Spin-1 Ising chain, with J₁, J₂, K₁, K₂ and D

An infinite chain has spins S = 0 or ±1. The energy is the sum over i of w = J₁Sᵢ₋₁Sᵢ + J₂Sᵢ₋₂Sᵢ + K₁Sᵢ₋₁²Sᵢ² + K₂Sᵢ₋₂²Sᵢ² + DSᵢ². Bound the least energy per site, E₀, over all sequences, for (J₁, J₂, K₁, K₂, D) = (−2, 1, 4, −5, 2), (−1, 1, −1, 2, −1) and (2, 2, 3, 5, −3).

A sequence is a walk v → v′ on 9 states, the last two symbols, and w(x) is the cost of appending x. For any function u, u(v′) − u(v) telescopes, so E₀ ≥ min [w + u(v′) − u(v)] over all steps. Any cycle's mean cost is an upper bound, and the best u reaches the minimum mean cycle.

For (−2, 1, 4, −5, 2), no step is cheaper than appending − to +0, so E₀ ≥ −1 − 5 + 2 = −4. Let fₖ(v) = min [w + fₖ₋₁(v′)], with f₀ = 0, be the least cost of k steps from v.

v | w(+) | w(0) | w(−) | f₁ | f₂ | f₃ | f₄
++ | 0 | 0 | 2 | 0 | −4 | −4 | −8
+0 | −2 | 0 | −4 | −4 | −4 | −8 | −8
+− | 4 | 0 | −2 | −2 | −4 | −6 | −8
0+ | 4 | 0 | 8 | 0 | −4 | −4 | −8
00 | 2 | 0 | 2 | 0 | 0 | −2 | −2
0− | 8 | 0 | 4 | 0 | −4 | −4 | −8
−+ | −2 | 0 | 4 | −2 | −4 | −6 | −8
−0 | −4 | 0 | −2 | −4 | −4 | −8 | −8
−− | 2 | 0 | 0 | 0 | −4 | −4 | −8

Cutting the walk into free pieces of k steps gives E₀ ≥ min fₖ/k = −4, −2, −8/3, −2. Karp's algorithm finds the cycle (+0−0), which gives E₀ ≤ −2, leaving gaps of 33%, 0, 11%, 0. Gaps are relative to the full range of the energy per site, from the minimum to the maximum mean cycle, 6. Take u = min [fₖ + 2k] over k = 0 to 4. Then no excess Δ = w + u(v′) − u(v) + 2 is negative:

v | u | Δ(+) | Δ(0) | Δ(−)
++ | 0 | 2 | 0 | 4
+0 | −2 | 2 | 4 | 0
+− | 0 | 6 | 0 | 0
0+ | 0 | 6 | 0 | 10
00 | 0 | 4 | 2 | 4
0− | 0 | 10 | 0 | 6
−+ | 0 | 0 | 0 | 6
−0 | −2 | 0 | 4 | 2
−− | 0 | 4 | 0 | 2

Δ vanishes along −0 → 0+ → +0 → 0− → −0, which repeats (+0−0), so E₀ = (K₂ + D − J₂)/2 = −2. No other cycle ties. A cheapest fault, …(+0−0) −0 (+0−0)…, pays 2 on −0 → 0−. Now vary J₂ alone. As E₀ is concave, certificates at the crossings and limits (not shown) prove the whole table.

a ground state | E₀ | range
(+) | J₂ − 1 | J₂ ≤ −1
(+0) | (J₂ − 3)/2 | −1 ≤ J₂ ≤ 0
(+0−0) | (−3 − J₂)/2 | 0 ≤ J₂ ≤ 5
(++−−) | 1 − J₂ | J₂ ≥ 5

For (−1, 1, −1, 2, −1), no step is cheaper than appending + to 0+, so E₀ ≥ −1 − 1 − 1 = −3.

v | w(+) | w(0) | w(−) | f₁ | f₂ | f₃ | f₄
++ | 0 | 0 | 0 | 0 | −2 | −3 | −4
+0 | 2 | 0 | 0 | 0 | −3 | −4 | −5
+− | 2 | 0 | −2 | −2 | −2 | −4 | −5
0+ | −3 | 0 | −1 | −3 | −3 | −5 | −6
00 | −1 | 0 | −1 | −1 | −4 | −4 | −6
0− | −1 | 0 | −3 | −3 | −3 | −5 | −6
−+ | −2 | 0 | 2 | −2 | −2 | −4 | −5
−0 | 0 | 0 | 2 | 0 | −3 | −4 | −5
−− | 0 | 0 | 0 | 0 | −2 | −3 | −4

So E₀ ≥ min fₖ/k = −3, −2, −5/3, −3/2. Karp's algorithm finds the cycle (++00), which gives E₀ ≤ −1, leaving gaps of 67%, 33%, 22%, 17%. Gaps are relative to the full range, 3. Take u = min [fₖ + k] over k = 0 to 4. Then no excess Δ = w + u(v′) − u(v) + 1 is negative:

v | u | Δ(+) | Δ(0) | Δ(−)
++ | 0 | 1 | 0 | 0
+0 | −1 | 2 | 0 | 0
+− | −1 | 3 | 1 | 0
0+ | −2 | 0 | 2 | 1
00 | −2 | 0 | 1 | 0
0− | −2 | 1 | 2 | 0
−+ | −1 | 0 | 1 | 3
−0 | −1 | 0 | 0 | 2
−− | 0 | 0 | 0 | 1

Δ vanishes along 00 → 0+ → ++ → +0 → 00, which repeats (++00), so E₀ = (J₁ + K₁ + 2D)/4 = −1. Other cycles, such as (++−−), (00−−), (++0−−) and (++−−0), have no excess either. In all, 14 steps on 9 states lie on such cycles. The largest eigenvalue of their adjacency matrix is the root 1.5664 of x⁴ − x² − x − 2, whose logarithm, 0.449, is the residual entropy per site. Now vary J₂ alone.

a ground state | E₀ | range
(+) | J₂ − 1 | J₂ ≤ 0
(++00) | −1 | 0 ≤ J₂ ≤ 1
(++−−) | −J₂ | J₂ ≥ 1

For (2, 2, 3, 5, −3), no step is cheaper than appending + to 00, so E₀ ≥ −3.

v | w(+) | w(0) | w(−) | f₁ | f₂ | f₃ | f₄
++ | 9 | 0 | 1 | 0 | 0 | −3 | −5
+0 | 4 | 0 | 0 | 0 | −3 | −5 | −5
+− | 5 | 0 | 5 | 0 | 0 | −3 | −5
0+ | 2 | 0 | −2 | −2 | −2 | −3 | −5
00 | −3 | 0 | −3 | −3 | −5 | −5 | −6
0− | −2 | 0 | 2 | −2 | −2 | −3 | −5
−+ | 5 | 0 | 5 | 0 | 0 | −3 | −5
−0 | 0 | 0 | 4 | 0 | −3 | −5 | −5
−− | 1 | 0 | 9 | 0 | 0 | −3 | −5

So E₀ ≥ min fₖ/k = −3, −5/2, −5/3, −3/2. Karp's algorithm finds the cycle (+00−), which gives E₀ ≤ −5/4, leaving gaps of 17%, 12%, 4.1%, 2.4%. Gaps are relative to the full range, 41/4. Take u = min [fₖ + (5/4)k] over k = 0 to 4. Then no excess Δ = w + u(v′) − u(v) + 5/4 is negative:

v | u | Δ(+) | Δ(0) | Δ(−)
++ | 0 | 41/4 | 0 | 9/4
+0 | −5/4 | 23/4 | 0 | 7/4
+− | 0 | 25/4 | 0 | 25/4
0+ | −3/4 | 4 | 3/4 | 0
00 | −5/2 | 0 | 5/4 | 0
0− | −3/4 | 0 | 3/4 | 4
−+ | 0 | 25/4 | 0 | 25/4
−0 | −5/4 | 7/4 | 0 | 23/4
−− | 0 | 9/4 | 0 | 41/4

Δ vanishes along 0− → −+ → +0 → 00 → 0−, which repeats (+00−), so E₀ = (K₁ + 2D − J₁)/4 = −5/4. Other cycles, such as (+−00), have no excess either. In all, 8 steps on 7 states lie on such cycles. The largest eigenvalue of their adjacency matrix is the root 1.1892 of x⁴ − 2, whose logarithm, 0.173, is the residual entropy per site. Now vary D alone.

a ground state | E₀ | range
(++−−) | 6 + D | D ≤ −14
(+0−) | (4 + 2D)/3 | −14 ≤ D ≤ −13/2
(+00−) | (1 + 2D)/4 | −13/2 ≤ D ≤ −3/2
(+00) | D/3 | −3/2 ≤ D ≤ 0
(0) | 0 | D ≥ 0